From D towards DQG, one inequality at a time: H₂GeCH with Ge–C at 2.5 Å, (5e, 5o)

The model geometry is planar Cs, with these bond lengths in Å: Ge–C 1.75; C–H1 1.08; Ge–H2 1.52; Ge–H3 1.53. Angles: H2–Ge–C 121°, H3–Ge–C 123°, H1–C–Ge 152°. Dihedral: H2–Ge–C–H1 180°. From there Ge–C is set to 2.5 Å, the pieces moving rigidly. H is the Coulomb Hamiltonian of 5 electrons in the 5 natural orbitals of a ²A′ CASSCF/def2-SVP solution, with 18 inner orbitals (14 a′, 4 a″) kept full. This finite model is defined by its integrals in double precision, and its lower bounds say nothing about the continuum.

Orbitals (Cs labels; main atomic weights):
1 (a′): σ(Ge–C); C 2p 34%, Ge 4p 30%, C 2s 23%
2 (a″): π(Ge–C); Ge 4p 50%, C 2p 49%
3 (a′): on C; C 2p 87%, C 2s 9%
4 (a″): π*(Ge–C); C 2p 50%, Ge 4p 50%
5 (a′): σ*(Ge–C); Ge 4p 29%, C 2p 26%, Ge 4s 20%

The determinant Φ with occupations |22100⟩ and unpaired spins up lies at −2114.3724 hartree. E is H's lowest doublet eigenvalue, in millihartree (mEh) from there, and −E will be called the correlation energy. Starting from the D lower bound, how much does each short violated inequality of type Q or G buy?

Energy bounds are rounded outwards (lower ones down, upper ones up). The gaps and percentages that follow come from the printed numbers.

⟨H⟩ is linear in the one- and two-electron density matrices (the moments), so its minimum under conditions that every state obeys is a lower bound, here certified in interval arithmetic. The minimizing moments are called the optimum. With annihilators a, occupations n = a†a and their total N, ⟨B†B⟩ ≥ 0 for any linear combination B of monomials aa (D), a†a† (Q) or a†a (G). With S_z = S = 1/2, the sum rules are ⟨X(N↑ − 3)⟩ = ⟨X(N↓ − 2)⟩ = ⟨XS₊⟩ = 0 for X = 1 or a†a.

Full CI (39 ²A′ functions) gives a state Ψ with the leading weights |22100⟩ 0.614, |20120⟩ 0.159, |21110⟩ 0.121, |11111⟩ 0.042, |02102⟩ 0.021, |12101⟩ 0.012 and occupations 1.858, 1.472, 0.997, 0.524, 0.148. Ψ proves E ≤ −137.52 and is numerically exact, so a lower bound's gap to that is its own slack. D gives E ≥ −814.9, a gap of 493% of the correlation energy, and DQG gives E ≥ −143.14 (4.1%, in 0.07 s). Each step below finds a few monomials that expose a violation in the last optimum, imposes the condition on all their combinations (a small block of its matrix), and minimizes again. Progress is given as a share of the way from D to DQG. Moments are uncertified, and those of the D optimum include the occupations 1.658, 1.312, 0.431, 0.946, 0.653.

Step 1. The optimum violates G on orbitals 1 [σ(Ge–C)] and 2 [π(Ge–C)]. For B = a†₁↑a₂↑, B†B = (1−n₁↑)n₂↑ = n₂↑ − n₁↑n₂↑ has the mean 0.049 in Ψ, but −0.599 in that optimum. Then E ≥ −799.0, up by 15.9, and 2.4% of the way.

Step 2. The optimum violates Q on orbitals 1 [σ(Ge–C)] and 3 [on C]. Take B₁ = a†₃↑a†₃↓ and B₂ = a†₁↑a†₃↓.
rounded mean of | Ψ | after step 1
B₁†B₁ = (1−n₃↑)(1−n₃↓) = 1 − n₃↑ − n₃↓ + n₃↑n₃↓ | 0.006 | 0.138
B₂†B₂ = (1−n₁↑)(1−n₃↓) = 1 − n₁↑ − n₃↓ + n₁↑n₃↓ | 0.058 | −0.002
B₁†B₂ = −(1 − n₃↓)a†₁↑a₃↑ | −0.016 | −0.554
The last column's −0.002 for B₂ is already impossible, and the cross term makes it worse. For B = B₁ + B₂, ⟨B†B⟩ = 0.138 − 0.002 − 2×0.554 = −0.972, against 0.032 in Ψ. Then E ≥ −776.4, up by 22.6, and 5.7% of the way.

Step 3. The optimum violates G on orbitals 1 [σ(Ge–C)], 2 [π(Ge–C)] and 4 [π*(Ge–C)]. Take B₁ = a†₄↑a₁↓ and B₂ = a†₂↑a₁↓.
rounded mean of | Ψ | after step 2
B₁†B₁ = n₁↓(1−n₄↑) = n₁↓ − n₁↓n₄↑ | 0.648 | −0.232
B₂†B₂ = n₁↓(1−n₂↑) = n₁↓ − n₁↓n₂↑ | 0.181 | −0.307
B₁†B₂ = −n₁↓a†₂↑a₄↑ | 0.171 | −0.758
The last column's −0.307 for B₂ is already impossible, and the cross term makes it worse. For B = B₁ + B₂, ⟨B†B⟩ = −0.232 − 0.307 − 2×0.758 = −2.055, against 1.171 in Ψ. Then E ≥ −759.4, up by 17.0, and 8.3% of the way.

Step 4. The optimum violates G on orbitals 1 [σ(Ge–C)], 2 [π(Ge–C)], 3 [on C] and 4 [π*(Ge–C)]. Take B₁ = a†₄↑a₃↑ and B₂ = a†₁↑a₂↑.
rounded mean of | Ψ | after step 3
B₁†B₁ = n₃↑(1−n₄↑) = n₃↑ − n₃↑n₄↑ | 0.682 | 0.413
B₂†B₂ = (1−n₁↑)n₂↑ = n₂↑ − n₁↑n₂↑ | 0.049 | 0.000
B₁†B₂ = a†₃↑a₄↑a†₁↑a₂↑ = a†₁↑a†₃↑a₄↑a₂↑ | 0.001 | 0.618
In the last column B₂ has a mean square of about zero, which by Cauchy–Schwarz leaves no room for such a cross term. For B = B₁ − B₂, ⟨B†B⟩ = 0.413 + 0.000 − 2×0.618 = −0.823, against 0.729 in Ψ. Then E ≥ −752.5, up by 6.9, and 9.3% of the way.

Step 5. The optimum violates G on orbitals 1 [σ(Ge–C)], 2 [π(Ge–C)], 4 [π*(Ge–C)] and 5 [σ*(Ge–C)]. Take B₁ = a†₅↑a₄↓ and B₂ = a†₁↑a₂↓.
rounded mean of | Ψ | after step 4
B₁†B₁ = n₄↓(1−n₅↑) = n₄↓ − n₄↓n₅↑ | 0.180 | 0.048
B₂†B₂ = (1−n₁↑)n₂↓ = n₂↓ − n₁↑n₂↓ | 0.025 | −0.032
B₁†B₂ = a†₄↓a₅↑a†₁↑a₂↓ = a†₁↑a†₄↓a₅↑a₂↓ | 0.013 | 0.434
The last column's −0.032 for B₂ is already impossible, and the cross term makes it worse. For B = B₁ − B₂, ⟨B†B⟩ = 0.048 − 0.032 − 2×0.434 = −0.852, against 0.179 in Ψ. Then E ≥ −740.3, up by 12.2, and 11% of the way.

Step 6. The optimum violates G on orbitals 1 [σ(Ge–C)] and 2 [π(Ge–C)]. Take B₁ = a†₂↑a₁↑ and B₂ = a†₁↓a₂↓.
rounded mean of | Ψ | after step 5
B₁†B₁ = n₁↑(1−n₂↑) = n₁↑ − n₁↑n₂↑ | 0.208 | 0.121
B₂†B₂ = (1−n₁↓)n₂↓ = n₂↓ − n₁↓n₂↓ | 0.057 | 0.027
B₁†B₂ = a†₁↑a₂↑a†₁↓a₂↓ = a†₁↑a†₁↓a₂↓a₂↑ | 0.010 | −0.680
In the last column the cross term's size exceeds the Cauchy–Schwarz limit √(0.121×0.027) = 0.057. For B = B₁ + B₂, ⟨B†B⟩ = 0.121 + 0.027 − 2×0.680 = −1.212, against 0.285 in Ψ. Then E ≥ −725.6, up by 14.7, and 13% of the way.

Step 7. The optimum violates G on orbitals 1 [σ(Ge–C)], 2 [π(Ge–C)], 4 [π*(Ge–C)] and 5 [σ*(Ge–C)]. Take B₁ = a†₁↓a₅↓ and B₂ = a†₂↑a₄↑.
rounded mean of | Ψ | after step 6
B₁†B₁ = (1−n₁↓)n₅↓ = n₅↓ − n₁↓n₅↓ | 0.055 | 0.102
B₂†B₂ = (1−n₂↑)n₄↑ = n₄↑ − n₂↑n₄↑ | 0.208 | −0.131
B₁†B₂ = a†₅↓a₁↓a†₂↑a₄↑ = −a†₂↑a†₅↓a₄↑a₁↓ | −0.012 | −0.477
The last column's −0.131 for B₂ is already impossible, and the cross term makes it worse. For B = B₁ + B₂, ⟨B†B⟩ = 0.102 − 0.131 − 2×0.477 = −0.983, against 0.239 in Ψ. Then E ≥ −717.1, up by 8.5, and 15% of the way.

Step 8. The optimum violates G on orbitals 1 [σ(Ge–C)], 2 [π(Ge–C)], 4 [π*(Ge–C)] and 5 [σ*(Ge–C)]. Take B₁ = a†₅↑a₄↑ and B₂ = a†₁↑a₂↑.
rounded mean of | Ψ | after step 7
B₁†B₁ = n₄↑(1−n₅↑) = n₄↑ − n₄↑n₅↑ | 0.284 | 0.239
B₂†B₂ = (1−n₁↑)n₂↑ = n₂↑ − n₁↑n₂↑ | 0.049 | 0.019
B₁†B₂ = a†₄↑a₅↑a†₁↑a₂↑ = a†₁↑a†₄↑a₅↑a₂↑ | −0.060 | 0.564
In the last column the cross term's size exceeds the Cauchy–Schwarz limit √(0.239×0.019) = 0.067. For B = B₁ − B₂, ⟨B†B⟩ = 0.239 + 0.019 − 2×0.564 = −0.870, against 0.453 in Ψ. Then E ≥ −708.1, up by 9.0, and 16% of the way.

Step 9. The optimum violates G on orbitals 1 [σ(Ge–C)] and 5 [σ*(Ge–C)]. Take B₁ = a†₅↓a₁↓ and B₂ = a†₁↑a₅↑.
rounded mean of | Ψ | after step 8
B₁†B₁ = n₁↓(1−n₅↓) = n₁↓ − n₁↓n₅↓ | 0.908 | 0.574
B₂†B₂ = (1−n₁↑)n₅↑ = n₅↑ − n₁↑n₅↑ | 0.051 | −0.094
B₁†B₂ = a†₁↓a₅↓a†₁↑a₅↑ = a†₁↑a†₁↓a₅↓a₅↑ | −0.183 | −0.653
The last column's −0.094 for B₂ is already impossible, and the cross term makes it worse. For B = B₁ + B₂, ⟨B†B⟩ = 0.574 − 0.094 − 2×0.653 = −0.826, against 0.593 in Ψ. Then E ≥ −697.3, up by 10.8, and 18% of the way.

Step 10. The optimum violates G on orbitals 1 [σ(Ge–C)], 3 [on C] and 5 [σ*(Ge–C)]. Take B₁ = a†₃↑a₁↓ and B₂ = a†₃↑a₅↓.
rounded mean of | Ψ | after step 9
B₁†B₁ = n₁↓(1−n₃↑) = n₁↓ − n₁↓n₃↑ | 0.083 | 0.187
B₂†B₂ = (1−n₃↑)n₅↓ = n₅↓ − n₃↑n₅↓ | 0.009 | 0.040
B₁†B₂ = (1 − n₃↑)a†₁↓a₅↓ | 0.000 | −0.430
In the last column the cross term's size exceeds the Cauchy–Schwarz limit √(0.187×0.040) = 0.086. For B = B₁ + B₂, ⟨B†B⟩ = 0.187 + 0.040 − 2×0.430 = −0.633, against 0.092 in Ψ. Then E ≥ −693.0, up by 4.3, and 18% of the way.

Some later steps, taken in the same way:
step | type | the block's lowest eigenvalue | E ≥ | of the way | gap over −E
15 | G | −0.26 | −663.2 | 23% | 382%
20 | G | −0.29 | −622.7 | 29% | 353%
30 | Q | −0.16 | −552.5 | 39% | 302%
40 | Q | −0.13 | −527.9 | 43% | 284%

At step 10, withdrawing the block of step 1, 2, 3, 4, 5, 6, 7, 8, 9 or 10 would cost under 0.1, 60.7, 9.2, 4.9, 15.7, 16.8, 22.9, 22.0, 15.1 or 4.3 mEh. After step 40, the whole matrices still have an eigenvalue of −0.32 in Q and −1.3 in G.